Proving the ground-state spin of a seven-site cluster with nine bonds as a site energy varies

The seven sites have one orbital each, and the nine bonds are 1–2–3–4–5, 1–6, 2–4, 2–6, 2–7 and 3–5. The Hamiltonian is H = −t Σ hᵢⱼ + U Σ nᵢ↑nᵢ↓, where hᵢⱼ = Σσ (c†ᵢσ cⱼσ + h.c.) hops along a bond. Here t = −1 and U = 8, so energies are in units of |t|.

Let H(λ) be this Hamiltonian with the energy of site 5 lowered by λ. E(S) is the finite model's lowest energy with four electrons and total spin S. Which spin is lowest at each point of 0 ≤ λ ≤ 3?

Lower bounds are rounded down, intervals where the spin is proved are rounded inwards, and those that contain a crossing outwards. Percentages come from the printed intervals.

Values on a grid prove nothing in between, but each E is a minimum of functions linear in λ, and so is concave. It therefore lies above the chord through any two lower bounds, between their points, and below the straight line ⟨H(λ)⟩ of any one trial state, whose slope is that state's occupation of the shifted sites, with a minus sign. The lower bounds below come from verified Cholesky factorizations (the numbers of multiplets are 196 for S = 0 and 210 for S = 1; 0.2 s in all), and the lines from the lowest state at each point, rounded upwards.

λ | E(0) ≥ | line above E(0) | E(1) ≥ | line above E(1) | other spins ≥
0 | −5.0027 | −5.0026 − 0.4738λ | −4.9666 | −4.9665 − 0.49λ | −4.7924
0.5 | −5.2716 | −4.9717 − 0.5996λ | −5.2473 | −4.9328 − 0.6287λ | −5.1424
1 | −5.5987 | −4.8943 − 0.7042λ | −5.5900 | −4.8536 − 0.7363λ | −5.5295
1.2 | −5.7430 | −4.8566 − 0.7385λ | −5.7407 | −4.8166 − 0.7699λ | −5.6922
1.3 | −5.8177 | −4.8371 − 0.7541λ | −5.8184 | −4.7979 − 0.7849λ | −5.7750
1.5 | −5.9714 | −4.7976 − 0.7824λ | −5.9782 | −4.7603 − 0.8118λ | −5.9432
2 | −6.3774 | −4.7002 − 0.8385λ | −6.3979 | −4.6699 − 0.8639λ | −6.3760
3 | −7.2543 | −4.5301 − 0.908λ | −7.2968 | −4.5157 − 0.9269λ | −7.2796

The lines above E(1) from λ = 2 and 3 meet at λ ≈ 2.4476, at a height of −6.7844. The nearest rival chord, under the other spins, is at −6.7805 there and clears both ends too, so S = 1 on that whole interval. Between λ = 1 and 1.2, the chord under E(1) minus the line −4.8943 − 0.7042λ above E(0) goes from 0.0085 to −0.00136, which gives S = 0 from 1 up to 1.172. Between λ = 1.5 and 1.3, the chord under E(0) minus the line −4.7603 − 0.8118λ above E(1) goes from 0.0066 to −0.00206, which gives S = 1 from 1.5 down to 1.348. The points were chosen one at a time, each near the middle of a long stretch that was still open. Using every interval's chords and the lines from its two ends, they decide this much:

point added | proved | share of the range left open
0 and 3 | S = 0 on (0, 0.11); S = 1 on (2.83, 3) | 91%
2 | S = 0 on (0, 0.14); S = 1 on (1.89, 3) | 58%
1 | S = 0 on (0, 0.24) and (0.9, 1.08); S = 1 on (1.77, 3) | 45%
1.5 | S = 0 on (0, 0.24) and (0.9, 1.11); S = 1 on (1.41, 3) | 32%
0.5 | S = 0 on (0, 1.11); S = 1 on (1.41, 3) | 10%
1.2 | S = 0 on (0, 1.23); S = 1 on (1.37, 3) | 4.7%
1.3 | S = 0 on (0, 1.257); S = 1 on (1.285, 3) | 0.93%

The singlet and the triplet cross somewhere in 1.257 ≤ λ ≤ 1.285. At λ = 1.3 their lines' slopes are −0.7541 and −0.7849, so raising λ favours the triplet.